# Anderson's bound from overlapping clusters, with boundary terms: 6 electrons in 5 orbitals of the molecule NC1=NS1

The molecule CH₂N₂S (SMILES NC1=NS1, with its heavy atoms numbered from the left). Bond lengths in Å: N1–C 1.31; C–N3 1.25. We keep 6 electrons in 5 atom-centred combinations of RHF/cc-pVDZ orbitals, and freeze the other 32. They are 1 = sp(N1→C), 2 = sp(C→N1), 3 = p(N1), 4 = p(C), 5 = p(N3). Only the Coulomb integrals (pp|qq) and the larger exchange integrals (pq|pq) are kept, and the mean field of the others is included in h.

H = Σ h_pq E_pq + ½ Σ (pq|rs) (E_pq E_rs − δ_qr E_ps), where E_pq = a†_p↑ a_q↑ + a†_p↓ a_q↓. It is defined by these rounded integrals, in units of 10 millihartree, with h_pq = h_qp and (pq|rs) = (qp|rs) = (rs|pq). Any others are zero.
h11 = −318, h22 = −280, h33 = −273, h44 = −246, h55 = −198, h12 = −62, h34 = −16, h35 = 4, h45 = −17
(11|11) = 99, (11|22) = 58, (11|33) = 71, (11|44) = 42, (11|55) = 24, (22|22) = 84, (22|33) = 43, (22|44) = 64, (22|55) = 33, (33|33) = 69, (33|44) = 34, (33|55) = 21, (44|44) = 65, (44|55) = 37, (55|55) = 71
(13|13) = 8, (24|24) = 8

Proved bounds are rounded outwards, and the gaps between them come from the printed numbers. Means, estimates and other approximate numbers below are rounded one at a time, so a list of them can miss its exact total in the last digit, and one that shows as zero may just be small. The bounds and gains that are used to compare choices come from unrounded coefficients, so a proof with rounded ones can differ from them. Choices that are combined are tuned again together, so their gains do not simply add.

The aim is to bound the lowest energy E of 6 electrons from below. If H is a sum of terms H_c on small clusters, and each has the lowest level e_c, then every H_c − e_c is a sum of squares, and E ≥ Σ e_c. Let z1 = E_11 − 1 be the excess of electrons in orbital 1, S1 its spin, T12 = E_12 + E_21 a hop and P12 = (E_12² + E_21²)/2 a pair hop, and so on.

## A trial state

For an upper bound use a Gutzwiller state ψ. Start from the determinant with these molecular orbitals, given as unnormalized combinations of orbitals 1 to 5:
two electrons in each of (10, 9, 0, 0, 0), (0, 0, 20, 5, −2) and (0, 0, 0, 1, 2)
Expand it in occupations of the original orbitals, and multiply each term by g_p for every doubly occupied p, with g = (0.85, 0.9, 0.65, 0.9, 0.55).
Summing exactly over its determinants gives ⟨z⟩ ≈ (0.07, −0.07, 0.79, −0.15, 0.36) and E ≤ −1078.55.

## Making H short-ranged

Choose a few clusters so that every hop and exchange integral lies in one, preferring those whose couplings are strong and share an orbital: A = {1, 2, 3}, B = {1, 2, 4}, C = {2, 4, 5} and D = {3, 4, 5}. We allow at most four clusters of three orbitals, and stop sooner if an extra one would add little in that respect.
In terms of the z, H has the constant −896, the linear terms −77.5 z1 − 44 z2 − 73.5 z3 − 40.5 z4 − 47.5 z5, and the repulsion ½ Σ J_pq z_p z_q, with J_pq = (pp|qq) − ½ (pq|pq) for p ≠ q and J_pp = (pp|pp). An exchange integral also contributes (pq|pq)(P_pq − 2 S_p·S_q). The repulsion reaches beyond the clusters, so split it into a part that fits inside them and a long-ranged part W(z) that is a sum of squares when the charges add up to zero. The more is kept inside, the less is lost with W. Tuned numerically for clusters that share each term equally, and rounded, the part inside is
6.3 z1² + 0.6 z2² + 6.5 z3² + 3.7 z4² + 28.5 z5² − 26.5 z1 z2 + 16.4 z1 z3 − 8.6 z1 z4 − 6.3 z2 z3 + 10.7 z2 z4 + 10.3 z2 z5 − 22.7 z3 z4 − 13.5 z3 z5 + 1.5 z4 z5
Exact elimination shows that the rest, W, is nonnegative for charges that add up to zero. So W(z − m) ≥ 0 for m = (0.1, −0.1, 0.8, −0.2, 0.4), which is near ⟨z⟩ and has the same sum as z. Dropping that square leaves W(z) − W(z − m), which has at most a constant and terms that are linear in z. Since Σ z = 1, we can also take a tuned chemical potential μ = −1.1 from every linear term and put it in the constant, which matters because the number of electrons in a cluster is not fixed. Then
H ≥ −916.551 − 36.25 z1 − 4.07 z2 − 25.01 z3 + 8.77 z4 − 20.17 z5 + 6.3 z1² + 0.6 z2² + 6.5 z3² + 3.7 z4² + 28.5 z5² − 26.5 z1 z2 + 16.4 z1 z3 − 8.6 z1 z4 − 6.3 z2 z3 + 10.7 z2 z4 + 10.3 z2 z5 − 22.7 z3 z4 − 13.5 z3 z5 + 1.5 z4 z5 − 62 T12 − 16 S1·S3 + 8 P13 − 16 S2·S4 + 8 P24 − 16 T34 + 4 T35 − 17 T45

## Equal shares

Divide each term about equally among the clusters that contain it:
HA = −18.1 z1 − 1.4 z2 − 12.5 z3 + 3.1 z1² + 0.2 z2² + 3.3 z3² − 13.3 z1 z2 − 31 T12 + 16.4 z1 z3 − 16 S1·S3 + 8 P13 − 6.3 z2 z3
HB = −18.15 z1 − 1.4 z2 + 2.9 z4 + 3.2 z1² + 0.2 z2² + 1.2 z4² − 13.2 z1 z2 − 31 T12 − 8.6 z1 z4 + 5.3 z2 z4 − 8 S2·S4 + 4 P24
HC = −1.27 z2 + 2.9 z4 − 10.1 z5 + 0.2 z2² + 1.2 z4² + 14.3 z5² + 5.4 z2 z4 − 8 S2·S4 + 4 P24 + 10.3 z2 z5 + 0.8 z4 z5 − 8.5 T45
HD = −12.51 z3 + 2.97 z4 − 10.07 z5 + 3.2 z3² + 1.3 z4² + 14.2 z5² − 22.7 z3 z4 − 16 T34 − 13.5 z3 z5 + 4 T35 + 0.7 z4 z5 − 8.5 T45

| cluster | lowest level, rounded down, with its three best numbers of electrons |
| --- | --- |
| A | −48.47 with 2 (singlet); −56.36 with 3 (doublet); −64.09 with 4 (singlet) |
| B | −56.05 with 2 (singlet); −56.07 with 3 (doublet); −56.03 with 4 (singlet) |
| C | −13.69 with 2 (singlet); −13.65 with 3 (doublet); −13.57 with 4 (singlet) |
| D | −36.38 with 4 (singlet); −36.3 with 5 (doublet); −36.41 with 6 (singlet) |

So E ≥ −916.551 − 64.09 − 56.07 − 13.69 − 36.41 = −1086.811.

## Where the clusters disagree

The bound can be low because we dropped a square, or because the separate ground states of the clusters fail to fit together into one state of all the electrons. To fit, they must at least agree about the orbitals that they share. We compare seven types of operator on those orbitals: charges, squared charges, products of charges, hops, spin couplings, pair hops and hops times charges, by which we mean (z_p + z_q) T_pq. Here are the means in those ground states, for up to three operators of each type, on which they differ most.

| operator | in each cluster | in ψ |
| --- | --- | --- |
| z2 | 0.09 in A, −0.20 in B, −1.00 in C | −0.07 |
| z4 | 0.00 in B, −0.46 in C, 1.00 in D | −0.15 |
| z5 | 0.45 in C, 1.00 in D | 0.36 |
| z2² | 0.45 in A, 0.46 in B, 1.00 in C | 0.44 |
| z4² | 0.00 in B, 0.52 in C, 1.00 in D | 0.41 |
| z5² | 0.52 in C, 1.00 in D | 0.45 |
| z1 z2 | −0.43 in A, −0.46 in B | −0.44 |
| z2 z4 | 0.00 in B, 0.45 in C | 0.01 |
| S2·S4 | 0.03 in B, 0.00 in C | 0.00 |
| z4 z5 | −0.52 in C, 1.00 in D | −0.32 |
| T45 | 1.72 in C, 0.00 in D | 1.64 |
| S4·S5 | −0.36 in C, 0.00 in D | −0.35 |
| P45 | 0.25 in C, 0.00 in D | 0.23 |

Adding x times an operator to one cluster and taking it from another leaves the sum unchanged. To first order it raises the bound by x times the difference of the means, so it should be added where its mean is larger. But that holds only until another level of a cluster becomes its lowest, which can be almost at once, as tuning μ tends to leave two levels nearly tied. So the means are only a guide. Even operators that aren't in H can be moved.

Here is the bound when some types of operator may be moved in the best way, with μ and the split of the repulsion tuned again each time (computed, not proved). With exactly equal shares it is about −1086.63, and all the types together would give about −1080.23. To find which of them matter, add them one at a time, best first. Stop at four, or once all the rest would gain less than 1 millihartree or 8% of the remaining gap to the upper bound. Besides rounding, two things can make a proof fall short of these bounds: its tuning favours small coefficients, and leaves W a safety margin.

Alone: charges, −1081.14; squared charges, −1083.65; products of charges, −1086.13; hops, −1086.49; spin couplings, −1086.30; pair hops, −1086.26; hops times charges, −1085.22. Take the charges.

Adding next: squared charges, −1080.90; products of charges, −1081.13; hops, −1081.03; spin couplings, −1081.00; pair hops, −1080.98; hops times charges, −1081.13. Take the squared charges.

Adding next: products of charges, −1080.89; hops, −1080.63; spin couplings, −1080.69; pair hops, −1080.56; hops times charges, −1080.89. Take the pair hops.

Adding next: products of charges, −1080.50; hops, −1080.52; spin couplings, −1080.35; hops times charges, −1080.56. Take the spin couplings.

## A second bound

Tuned again for that choice, and rounded, the part inside is
31.7 z1² + 14 z2² + 2.7 z3² + 1.7 z4² + 29.2 z5² + 12.3 z1 z2 + 17.4 z1 z3 − 6.6 z1 z4 − 16.7 z2 z3 + 1.3 z2 z4 − 1.2 z2 z5 − 28.6 z3 z4 − 17 z3 z5
Exact elimination shows that the new W is also nonnegative for charges that add up to zero. With the same m, and μ = 2,
H ≥ −914.763 − 40.95 z1 + 2.67 z2 − 22.95 z3 + 9.05 z4 − 22.48 z5 + 31.7 z1² + 14 z2² + 2.7 z3² + 1.7 z4² + 29.2 z5² + 12.3 z1 z2 + 17.4 z1 z3 − 6.6 z1 z4 − 16.7 z2 z3 + 1.3 z2 z4 − 1.2 z2 z5 − 28.6 z3 z4 − 17 z3 z5 − 62 T12 − 16 S1·S3 + 8 P13 − 16 S2·S4 + 8 P24 − 16 T34 + 4 T35 − 17 T45

Letting the charges, squared charges, pair hops and spin couplings move, and rounding, gives
HA = −27 z1 + 10.5 z2 − 10.7 z3 + 24.6 z1² + 14.8 z2² + 4.6 z3² + 6.2 z1 z2 − 31 T12 − 15.4 P12 + 17.4 z1 z3 − 16 S1·S3 + 8 P13 − 16.7 z2 z3
HB = −13.95 z1 − 8.4 z2 + z4 + 7.1 z1² − 0.9 z2² + 0.5 z4² + 6.1 z1 z2 − 31 T12 + 15.4 P12 − 6.6 z1 z4 + 0.7 z2 z4 − 15.2 S2·S4 + 7.6 P24
HC = 0.57 z2 − 6.7 z4 − 18.2 z5 + 0.1 z2² + 1.6 z4² + 9.9 z5² + 0.6 z2 z4 − 0.8 S2·S4 + 0.4 P24 − 1.2 z2 z5 − 8.5 T45 + 3.2 S4·S5
HD = −12.25 z3 + 14.75 z4 − 4.28 z5 − 1.9 z3² − 0.4 z4² + 19.3 z5² − 28.6 z3 z4 − 16 T34 − 17 z3 z5 + 4 T35 − 8.5 T45 − 3.2 S4·S5

| cluster | lowest level, rounded down, with its three best numbers of electrons |
| --- | --- |
| A | −60.01 with 2 (singlet); −60 with 3 (doublet); −60.01 with 4 (singlet) |
| B | −55.41 with 2 (singlet); −55.46 with 3 (doublet); −55.45 with 4 (singlet) |
| C | −15.47 with 2 (singlet); −15.5 with 3 (doublet); −15.47 with 4 (triplet) |
| D | −34.85 with 1 (doublet); −34.8 with 4 (singlet); −34.8 with 5 (doublet) |

So E ≥ −914.763 − 60.01 − 55.46 − 15.5 − 34.85 = −1080.583.

The lower bound is at most 2.04 below the upper bound. Evaluating each nonnegative part in ψ shows where that slack lies.

| part | slack |
| --- | --- |
| the dropped square W(z − m) | 0.08 |
| cluster A, above its lowest level | 1.06 |
| cluster B, above its lowest level | 0.59 |
| cluster C, above its lowest level | 0.09 |
| cluster D, above its lowest level | 0.21 |
| rounding of the total and of the rows above | 0.01 |

## Result

So, rounding outwards, −1080.59 ≤ E ≤ −1078.55 is proved for this Hamiltonian. The window is 2.04 wide (about 20 millihartree). Diagonalizing in floating point gives E ≈ −1079.62, which isn't part of the proof.

# The same method for 6 electrons in 5 orbitals of the cation [CH+]1OO1

The cation CHO₂⁺ (SMILES [CH+]1OO1, with its heavy atoms numbered from the left). Bond lengths in Å: C–O3 1.24. We keep 6 electrons in 5 atom-centred combinations of RHF/6-31G orbitals, and freeze the other 16. They are 1 = sp(C→O3), 2 = sp(O3→C), 3 = p(O2), 4 = p(O3), 5 = p(C). Only the Coulomb integrals (pp|qq) and the larger exchange integrals (pq|pq) are kept, and the mean field of the others is included in h.

H = Σ h_pq E_pq + ½ Σ (pq|rs) (E_pq E_rs − δ_qr E_ps), where E_pq = a†_p↑ a_q↑ + a†_p↓ a_q↓. It is defined by these rounded integrals, in units of 5 millihartree, with h_pq = h_qp and (pq|rs) = (qp|rs) = (rs|pq). Any others are zero.
h11 = −620, h22 = −828, h33 = −608, h44 = −737, h55 = −563, h12 = −119, h34 = −10, h35 = −30, h45 = −30
(11|11) = 155, (11|22) = 114, (11|33) = 72, (11|44) = 90, (11|55) = 125, (22|22) = 217, (22|33) = 66, (22|44) = 165, (22|55) = 84, (33|33) = 170, (33|44) = 63, (33|55) = 72, (44|44) = 170, (44|55) = 72, (55|55) = 133
(15|15) = 13, (24|24) = 16

The aim is to bound the lowest energy E of 6 electrons from below.

## A trial state

For an upper bound use a Gutzwiller state ψ. Start from the determinant with these molecular orbitals, given as unnormalized combinations of orbitals 1 to 5:
two electrons in each of (18, 25, 0, 0, 0), (0, 0, 25, −1, 6) and (0, 0, −1, 25, 6)
Expand it in occupations of the original orbitals, and multiply each term by g_p for every doubly occupied p, with g = (0.9, 0.85, 0.55, 0.55, 0.85).
Summing exactly over its determinants gives ⟨z⟩ ≈ (−0.26, 0.26, 0.74, 0.74, −0.48) and E ≤ −2922.68.

## Making H short-ranged

Choose a few clusters so that every hop and exchange integral lies in one, preferring those whose couplings are strong and share an orbital: A = {1, 2, 4}, B = {1, 2, 5}, C = {2, 4, 5} and D = {3, 4, 5}. We allow at most four clusters of three orbitals, and stop sooner if an extra one would add little in that respect.
In terms of the z, H has the constant −2447.5, the linear terms −148 z1 − 298.5 z2 − 250 z3 − 270 z4 − 150 z5, and the repulsion ½ Σ J_pq z_p z_q, with J_pq = (pp|qq) − ½ (pq|pq) for p ≠ q and J_pp = (pp|pp). An exchange integral also contributes (pq|pq)(P_pq − 2 S_p·S_q). The repulsion reaches beyond the clusters, so split it into a part that fits inside them and a long-ranged part W(z) that is a sum of squares when the charges add up to zero. Tuned numerically for clusters that share each term equally, and rounded, the part inside is
10.5 z1² + 43.3 z2² + 57.7 z3² + 57.1 z4² + 16.9 z5² − 18 z1 z2 − 1.1 z1 z4 + 26.1 z1 z5 + 69.5 z2 z4 − 2.2 z2 z5 + 15.7 z3 z4 − 4.7 z3 z5 + 3.5 z4 z5
Exact elimination shows that the rest, W, is nonnegative for charges that add up to zero. So W(z − m) ≥ 0 for m = (−0.2, 0.3, 0.7, 0.7, −0.5), which is near ⟨z⟩ and has the same sum as z. Dropping that square leaves W(z) − W(z − m), which has at most a constant and terms that are linear in z. Since Σ z = 1, we can also take a tuned chemical potential μ = −133.5 from every linear term and put it in the constant, which matters because the number of electrons in a cluster is not fixed. Then
H ≥ −2599.144 + 66.27 z1 − 87.93 z2 − 78.12 z3 − 90.55 z4 + 42.92 z5 + 10.5 z1² + 43.3 z2² + 57.7 z3² + 57.1 z4² + 16.9 z5² − 18 z1 z2 − 1.1 z1 z4 + 26.1 z1 z5 + 69.5 z2 z4 − 2.2 z2 z5 + 15.7 z3 z4 − 4.7 z3 z5 + 3.5 z4 z5 − 119 T12 − 26 S1·S5 + 13 P15 − 32 S2·S4 + 16 P24 − 10 T34 − 30 T35 − 30 T45

## Equal shares

Divide each term about equally among the clusters that contain it:
HA = 33.1 z1 − 29.3 z2 − 30.2 z4 + 5.3 z1² + 14.4 z2² + 19 z4² − 9 z1 z2 − 59.5 T12 − 1.1 z1 z4 + 34.8 z2 z4 − 16 S2·S4 + 8 P24
HB = 33.17 z1 − 29.3 z2 + 14.3 z5 + 5.2 z1² + 14.4 z2² + 5.6 z5² − 9 z1 z2 − 59.5 T12 + 26.1 z1 z5 − 26 S1·S5 + 13 P15 − 1.1 z2 z5
HC = −29.33 z2 − 30.2 z4 + 14.3 z5 + 14.5 z2² + 19 z4² + 5.6 z5² + 34.7 z2 z4 − 16 S2·S4 + 8 P24 − 1.1 z2 z5 + 1.8 z4 z5 − 15 T45
HD = −78.12 z3 − 30.15 z4 + 14.32 z5 + 57.7 z3² + 19.1 z4² + 5.7 z5² + 15.7 z3 z4 − 10 T34 − 4.7 z3 z5 − 30 T35 + 1.7 z4 z5 − 15 T45

| cluster | lowest level, rounded down, with its three best numbers of electrons |
| --- | --- |
| A | −86.7 with 2 (singlet); −118.11 with 3 (doublet); −119.07 with 4 (singlet) |
| B | −118.48 with 2 (singlet); −118.47 with 3 (doublet); −111.63 with 4 (singlet) |
| C | −24.12 with 2 (singlet); −36.29 with 3 (doublet); −36.21 with 4 (singlet) |
| D | −39.46 with 2 (singlet); −67.8 with 3 (doublet); −67.71 with 4 (singlet) |

So E ≥ −2599.144 − 119.07 − 118.48 − 36.29 − 67.8 = −2940.784.

## Where the clusters disagree

The bound can be low because we dropped a square, or because the separate ground states of the clusters fail to fit together into one state of all the electrons. Here are the means in those ground states, for up to three operators of each type, on which they differ most.

| operator | in each cluster | in ψ |
| --- | --- | --- |
| z2 | 0.17 in A, 0.22 in B, 0.00 in C | 0.26 |
| z4 | 1.00 in A, 0.65 in C, 0.13 in D | 0.74 |
| z5 | −1.00 in B, −0.65 in C, −0.60 in D | −0.48 |
| z2² | 0.46 in A, 0.48 in B, 0.00 in C | 0.48 |
| z4² | 1.00 in A, 0.68 in C, 0.18 in D | 0.75 |
| z5² | 1.00 in B, 0.68 in C, 0.64 in D | 0.57 |
| z2 z4 | 0.17 in A, 0.00 in C | 0.19 |
| S2·S4 | 0.00 in A, 0.04 in C | 0.00 |
| z2 z5 | −0.23 in B, 0.00 in C | −0.12 |
| S2·S5 | 0.00 in B, −0.05 in C | 0.00 |
| P25 | −0.05 in B, 0.00 in C | 0.00 |
| z4 z5 | −0.68 in C, −0.16 in D | −0.52 |
| T45 | 1.47 in C, 0.73 in D | 1.21 |
| S4·S5 | −0.23 in C, −0.08 in D | −0.16 |
| P45 | 0.19 in C, 0.06 in D | 0.10 |
| (z4 + z5) T45 | 0.00 in C, −0.16 in D | 0.17 |

Here is the bound when some types of operator may be moved in the best way, with μ and the split of the repulsion tuned again each time (computed, not proved). With exactly equal shares it is about −2940.58, and all the types together would give about −2925.88.

Alone: charges, −2928.37; squared charges, −2932.22; products of charges, −2939.69; hops, −2934.91; spin couplings, −2932.63; pair hops, −2938.88; hops times charges, −2939.68. Take the charges.

Adding next: squared charges, −2926.60; products of charges, −2927.31; hops, −2928.07; spin couplings, −2928.23; pair hops, −2928.24; hops times charges, −2928.02. Take the squared charges.

Adding next: products of charges, −2926.54; hops, −2926.37; spin couplings, −2926.48; pair hops, −2926.43; hops times charges, −2926.59. Take the hops.

Adding next: products of charges, −2926.09; spin couplings, −2926.23; pair hops, −2926.21; hops times charges, −2926.37. Take the products of charges.

## A second bound

Tuned again for that choice, and rounded, the part inside is
18 z1² + 55 z2² + 72.4 z3² + 54.4 z4² + 7.4 z5² + 1.1 z1 z2 + 73 z2 z4 − 28.5 z2 z5 + 19.9 z3 z4 + 0.4 z3 z5 − 17.6 z4 z5
Exact elimination shows that the new W is also nonnegative for charges that add up to zero. With the same m, and μ = −90,
H ≥ −2542.358 + 6.22 z1 − 150.23 z2 − 142.59 z3 − 144.59 z4 + 3.79 z5 + 18 z1² + 55 z2² + 72.4 z3² + 54.4 z4² + 7.4 z5² + 1.1 z1 z2 + 73 z2 z4 − 28.5 z2 z5 + 19.9 z3 z4 + 0.4 z3 z5 − 17.6 z4 z5 − 119 T12 − 26 S1·S5 + 13 P15 − 32 S2·S4 + 16 P24 − 10 T34 − 30 T35 − 30 T45

Letting the charges, squared charges, hops and products of charges move, and rounding, gives
HA = 8.8 z1 − 81.9 z2 − 23.2 z4 + 9 z1² + 33.6 z2² + 5.9 z4² + 0.6 z1 z2 − 69.6 T12 + 53.2 z2 z4 − 16 S2·S4 + 8 P24
HB = −2.58 z1 − 50.1 z2 + 8.3 z5 + 9 z1² + 19.6 z2² + 1.7 z5² + 0.5 z1 z2 − 49.4 T12 − 26 S1·S5 + 13 P15 − 22.8 z2 z5
HC = −18.23 z2 − 102.3 z4 + 4.8 z5 + 1.8 z2² + 47.6 z4² + 2.6 z5² + 19.8 z2 z4 − 16 S2·S4 + 8 P24 − 5.7 z2 z5 − 14.5 z4 z5 − 25 T45
HD = −142.59 z3 − 19.09 z4 − 9.31 z5 + 72.4 z3² + 0.9 z4² + 3.1 z5² + 19.9 z3 z4 − 10 T34 + 0.4 z3 z5 − 30 T35 − 3.1 z4 z5 − 5 T45

| cluster | lowest level, rounded down, with its three best numbers of electrons |
| --- | --- |
| A | −140.97 with 2 (singlet); −140.87 with 3 (doublet); −140.85 with 4 (singlet) |
| B | −94.75 with 2 (singlet); −94.69 with 3 (doublet); −94.68 with 4 (singlet) |
| C | −63.98 with 4 (triplet); −64.02 with 5 (doublet); −64.13 with 6 (singlet) |
| D | −84.29 with 3 (doublet); −84.32 with 4 (singlet); −84.33 with 5 (doublet) |

So E ≥ −2542.358 − 140.97 − 94.75 − 64.13 − 84.33 = −2926.538.

The lower bound is at most 3.86 below the upper bound.

| part | slack |
| --- | --- |
| the dropped square W(z − m) | 0.08 |
| cluster A, above its lowest level | 1.60 |
| cluster B, above its lowest level | 1.00 |
| cluster C, above its lowest level | 1.14 |
| cluster D, above its lowest level | 0.04 |

## Result

So, rounding outwards, −2926.54 ≤ E ≤ −2922.68 is proved for this Hamiltonian. The window is 3.86 wide (about 19 millihartree). Diagonalizing in floating point gives E ≈ −2925.35, which isn't part of the proof.

# The same method for 10 electrons in 8 orbitals of [O=CH···H···SH]⁻ with H1 1.11 Å from C and 2.62 Å from S

The reacting complex [O=CH···H···SH]⁻, with H1 1.11 Å from C and 2.62 Å from S, in a straight line. It lies in the xy plane. Bond lengths in Å: C–O 1.19; S–H6 1.33. We keep 10 electrons in 8 atom-centred combinations of RHF/6-31G orbitals, and freeze the other 24. They are 1 = s(H1), 2 = sp(C→H1), 3 = sp(S→H6), 4 = s(H6), 5 = pz(C), 6 = pz(O), 7 = p(S), 8 = pz(S). Only the Coulomb integrals (pp|qq) and the larger exchange integrals (pq|pq) are kept, and the mean field of the others is included in h. Off-diagonal elements of h that are smaller than 30 millihartree are dropped.

H = Σ h_pq E_pq + ½ Σ (pq|rs) (E_pq E_rs − δ_qr E_ps), where E_pq = a†_p↑ a_q↑ + a†_p↓ a_q↓. It is defined by these rounded integrals, in units of 10 millihartree, with h_pq = h_qp and (pq|rs) = (qp|rs) = (rs|pq). Any others are zero.
h11 = −252, h22 = −272, h33 = −287, h44 = −246, h55 = −247, h66 = −225, h77 = −268, h88 = −263, h12 = −42, h17 = 7, h27 = −4, h34 = −33, h56 = −17
(11|11) = 81, (11|22) = 50, (11|33) = 20, (11|44) = 18, (11|55) = 38, (11|66) = 25, (11|77) = 23, (11|88) = 20, (22|22) = 82, (22|33) = 15, (22|44) = 14, (22|55) = 62, (22|66) = 35, (22|77) = 16, (22|88) = 15, (33|33) = 57, (33|44) = 41, (33|55) = 14, (33|66) = 12, (33|77) = 44, (33|88) = 44, (44|44) = 79, (44|55) = 13, (44|66) = 10, (44|77) = 31, (44|88) = 31, (55|55) = 63, (55|66) = 37, (55|77) = 15, (55|88) = 14, (66|66) = 82, (66|77) = 12, (66|88) = 12, (77|77) = 45, (77|88) = 39, (88|88) = 44
(25|25) = 7, (37|37) = 4, (38|38) = 4

The aim is to bound the lowest energy E of 10 electrons from below.

## A trial state

For an upper bound use a Gutzwiller state ψ. Start from the determinant with these molecular orbitals, given as unnormalized combinations of orbitals 1 to 8:
two electrons in each of (37, 50, 0, 0, 0, 0, 0, 0), (0, 0, 50, 49, 0, 0, 0, 0), (0, 0, 0, 0, 33, 50, 0, 0), (−4, 3, 0, 0, 0, 0, 50, 0) and (0, 0, 0, 0, 0, 0, 0, 1)
Expand it in occupations of the original orbitals, and multiply each term by g_p for every doubly occupied p, with g = (0.9, 0.8, 0.8, 0.8, 0.65, 0.65, 0.75, 1).
Summing exactly over its determinants gives ⟨z⟩ ≈ (−0.18, 0.21, 0.02, −0.02, −0.25, 0.25, 0.97, 1.00) and E ≤ −1549.82.

## Making H short-ranged

Choose a few clusters so that every hop and exchange integral lies in one, preferring those whose couplings are strong and share an orbital: A = {1, 2, 5}, B = {1, 2, 7}, C = {2, 5, 6}, D = {3, 4, 7} and F = {3, 4, 8}. We allow at most six clusters of three orbitals, and stop sooner if an extra one would add little in that respect.
In terms of the z, H has the constant −1347.5, the linear terms −17.5 z1 − 27.5 z2 − 72.5 z3 − 48.5 z4 − 26 z5 − 41 z6 − 67.5 z7 − 68 z8, and the repulsion ½ Σ J_pq z_p z_q, with J_pq = (pp|qq) − ½ (pq|pq) for p ≠ q and J_pp = (pp|pp). An exchange integral also contributes (pq|pq)(P_pq − 2 S_p·S_q). The repulsion reaches beyond the clusters, so split it into a part that fits inside them and a long-ranged part W(z) that is a sum of squares when the charges add up to zero. Tuned numerically for clusters that share each term equally, and rounded, the part inside is
8.1 z1² + 5 z2² + 4.1 z3² + 22.3 z4² + 9.4 z5² + 26.8 z6² + 2.8 z7² + 0.9 z8² − 17.5 z1 z2 + 4.1 z1 z5 − 7.5 z1 z7 + 20 z2 z5 + 6.4 z2 z6 − 10.5 z2 z7 + 2 z3 z7 − 1.3 z3 z8 − 2 z4 z7 − 4.7 z4 z8 + 1.3 z5 z6
Exact elimination shows that the rest, W, is nonnegative for charges that add up to zero. So W(z − m) ≥ 0 for m = (−0.2, 0.2, 0, 0, −0.2, 0.2, 1, 1), which is near ⟨z⟩ and has the same sum as z. Dropping that square leaves W(z) − W(z − m), which has at most a constant and terms that are linear in z. Since Σ z = 2, we can also take a tuned chemical potential μ = 13 from every linear term and put it in the constant, which matters because the number of electrons in a cluster is not fixed. Then
H ≥ −1398.52 + 18.76 z1 − 0.08 z2 − 3.6 z3 + 5.8 z4 − 10.78 z5 − 30.74 z6 − 3.5 z7 − 1.2 z8 + 8.1 z1² + 5 z2² + 4.1 z3² + 22.3 z4² + 9.4 z5² + 26.8 z6² + 2.8 z7² + 0.9 z8² − 17.5 z1 z2 + 4.1 z1 z5 − 7.5 z1 z7 + 20 z2 z5 + 6.4 z2 z6 − 10.5 z2 z7 + 2 z3 z7 − 1.3 z3 z8 − 2 z4 z7 − 4.7 z4 z8 + 1.3 z5 z6 − 42 T12 + 7 T17 − 14 S2·S5 + 7 P25 − 4 T27 − 33 T34 − 8 S3·S7 + 4 P37 − 8 S3·S8 + 4 P38 − 17 T56

## Equal shares

Divide each term about equally among the clusters that contain it:
HA = 9.4 z1 − 5.4 z5 + 4 z1² + 1.7 z2² + 4.7 z5² − 8.8 z1 z2 − 21 T12 + 4.1 z1 z5 + 10 z2 z5 − 7 S2·S5 + 3.5 P25
HB = 9.36 z1 − 1.8 z7 + 4.1 z1² + 1.7 z2² + 1.4 z7² − 8.7 z1 z2 − 21 T12 − 7.5 z1 z7 + 7 T17 − 10.5 z2 z7 − 4 T27
HC = −0.08 z2 − 5.38 z5 − 30.74 z6 + 1.6 z2² + 4.7 z5² + 26.8 z6² + 10 z2 z5 − 7 S2·S5 + 3.5 P25 + 6.4 z2 z6 + 1.3 z5 z6 − 17 T56
HD = −1.8 z3 + 2.9 z4 − 1.7 z7 + 2 z3² + 11.2 z4² + 1.4 z7² − 16.5 T34 + 2 z3 z7 − 8 S3·S7 + 4 P37 − 2 z4 z7
HF = −1.8 z3 + 2.9 z4 − 1.2 z8 + 2.1 z3² + 11.1 z4² + 0.9 z8² − 16.5 T34 − 1.3 z3 z8 − 8 S3·S8 + 4 P38 − 4.7 z4 z8

| cluster | lowest level, rounded down, with its three best numbers of electrons |
| --- | --- |
| A | −29.42 with 2 (singlet); −36.24 with 3 (doublet); −36.24 with 4 (singlet) |
| B | −33.19 with 2 (singlet); −37.96 with 3 (doublet); −41.91 with 4 (singlet) |
| C | −23.21 with 2 (singlet); −26.1 with 3 (doublet); −26.2 with 4 (singlet) |
| D | −24.84 with 2 (singlet); −27.5 with 3 (doublet); −27.43 with 4 (singlet) |
| F | −25.72 with 2 (singlet); −27.5 with 3 (doublet); −27.44 with 4 (singlet) |

So E ≥ −1398.52 − 36.24 − 41.91 − 26.2 − 27.5 − 27.5 = −1557.87.

## Where the clusters disagree

The bound can be low because we dropped a square, or because the separate ground states of the clusters fail to fit together into one state of all the electrons. Here are the means in those ground states, for up to three operators of each type, on which they differ most.

| operator | in each cluster | in ψ |
| --- | --- | --- |
| z2 | 0.15 in A, 0.29 in B, 0.86 in C | 0.21 |
| z5 | 0.00 in A, −0.28 in C | −0.25 |
| z7 | 0.83 in B, 0.00 in D | 0.97 |
| z2² | 0.43 in A, 0.48 in B, 1.00 in C | 0.45 |
| z5² | 0.00 in A, 0.50 in C | 0.37 |
| z7² | 0.84 in B, 0.00 in D | 0.97 |
| z1 z2 | −0.43 in A, −0.38 in B | −0.43 |
| T12 | 1.94 in A, 1.77 in B | 1.91 |
| S1·S2 | −0.42 in A, −0.34 in B | −0.40 |
| P12 | 0.40 in A, 0.33 in B | 0.39 |
| (z1 + z2) T12 | 0.00 in A, 0.15 in B | 0.03 |
| z2 z5 | 0.00 in A, −0.42 in C | −0.05 |
| S2·S5 | 0.04 in A, 0.00 in C | 0.00 |
| P25 | 0.00 in A, −0.33 in C | 0.00 |

Here is the bound when some types of operator may be moved in the best way, with μ and the split of the repulsion tuned again each time (computed, not proved). With exactly equal shares it is about −1557.55, and all the types together would give about −1551.83.

Alone: charges, −1553.67; squared charges, −1556.38; products of charges, −1556.84; hops, −1556.68; spin couplings, −1557.09; pair hops, −1557.20; hops times charges, −1555.75. Take the charges.

Adding next: squared charges, −1552.00; products of charges, −1553.60; hops, −1553.60; spin couplings, −1553.62; pair hops, −1553.54; hops times charges, −1553.66. Take the squared charges.

## A second bound

Tuned again for that choice, and rounded, the part inside is
17 z1² + 14.8 z2² + 4.5 z3² + 22 z4² + 16.8 z5² + 35.2 z6² + 1.7 z7² + 0.3 z8² + z1 z2 + 3.5 z1 z5 − 4.6 z1 z7 + 21.6 z2 z5 + 8.9 z2 z6 − 7.4 z2 z7 + 1.8 z3 z7 − 2.3 z3 z8 − 2.2 z4 z7 − 6.4 z4 z8 + 17.2 z5 z6
Exact elimination shows that the new W is also nonnegative for charges that add up to zero. With the same m, and μ = 13.7,
H ≥ −1398.764 + 14.9 z1 − 4.28 z2 − 3.1 z3 + 7 z4 − 12.14 z5 − 32.12 z6 − 2.04 z7 − 0.7 z8 + 17 z1² + 14.8 z2² + 4.5 z3² + 22 z4² + 16.8 z5² + 35.2 z6² + 1.7 z7² + 0.3 z8² + z1 z2 + 3.5 z1 z5 − 4.6 z1 z7 + 21.6 z2 z5 + 8.9 z2 z6 − 7.4 z2 z7 + 1.8 z3 z7 − 2.3 z3 z8 − 2.2 z4 z7 − 6.4 z4 z8 + 17.2 z5 z6 − 42 T12 + 7 T17 − 14 S2·S5 + 7 P25 − 4 T27 − 33 T34 − 8 S3·S7 + 4 P37 − 8 S3·S8 + 4 P38 − 17 T56

Letting the charges and squared charges move, and rounding, gives
HA = −10.7 z1 − 21.6 z2 − 1.2 z5 + 6.1 z1² + 9.9 z2² + 0.5 z5² + 0.5 z1 z2 − 21 T12 + 3.5 z1 z5 + 10.8 z2 z5 − 7 S2·S5 + 3.5 P25
HB = 25.6 z1 + 16.8 z2 − 0.9 z7 + 10.9 z1² + 5.1 z2² + z7² + 0.5 z1 z2 − 21 T12 − 4.6 z1 z7 + 7 T17 − 7.4 z2 z7 − 4 T27
HC = 0.52 z2 − 10.94 z5 − 32.12 z6 − 0.2 z2² + 16.3 z5² + 35.2 z6² + 10.8 z2 z5 − 7 S2·S5 + 3.5 P25 + 8.9 z2 z6 + 17.2 z5 z6 − 17 T56
HD = −1.6 z3 + 3.6 z4 − 1.14 z7 + 2.3 z3² + 11 z4² + 0.7 z7² − 16.5 T34 + 1.8 z3 z7 − 8 S3·S7 + 4 P37 − 2.2 z4 z7
HF = −1.5 z3 + 3.4 z4 − 0.7 z8 + 2.2 z3² + 11 z4² + 0.3 z8² − 16.5 T34 − 2.3 z3 z8 − 8 S3·S8 + 4 P38 − 6.4 z4 z8

| cluster | lowest level, rounded down, with its three best numbers of electrons |
| --- | --- |
| A | −35.99 with 2 (singlet); −36.06 with 3 (doublet); −36.06 with 4 (singlet) |
| B | −38.69 with 1 (doublet); −37.23 with 2 (singlet); −38.76 with 4 (singlet) |
| C | −23.57 with 2 (singlet); −23.52 with 3 (doublet); −23.5 with 4 (singlet) |
| D | −26.15 with 2 (singlet); −27.51 with 3 (doublet); −27.54 with 4 (singlet) |
| F | −26.97 with 2 (singlet); −27.52 with 3 (doublet); −27.52 with 4 (singlet) |

So E ≥ −1398.764 − 36.06 − 38.76 − 23.57 − 27.54 − 27.52 = −1552.214.

The lower bound is at most 2.40 below the upper bound.

| part | slack |
| --- | --- |
| the dropped square W(z − m) | 1.25 |
| cluster A, above its lowest level | 0.42 |
| cluster B, above its lowest level | 0.28 |
| cluster C, above its lowest level | 0.28 |
| cluster D, above its lowest level | 0.09 |
| cluster F, above its lowest level | 0.07 |
| rounding of the total and of the rows above | 0.01 |

## Result

So, rounding outwards, −1552.22 ≤ E ≤ −1549.82 is proved for this Hamiltonian. The window is 2.40 wide (about 24 millihartree). Diagonalizing in floating point gives E ≈ −1550.21, which isn't part of the proof.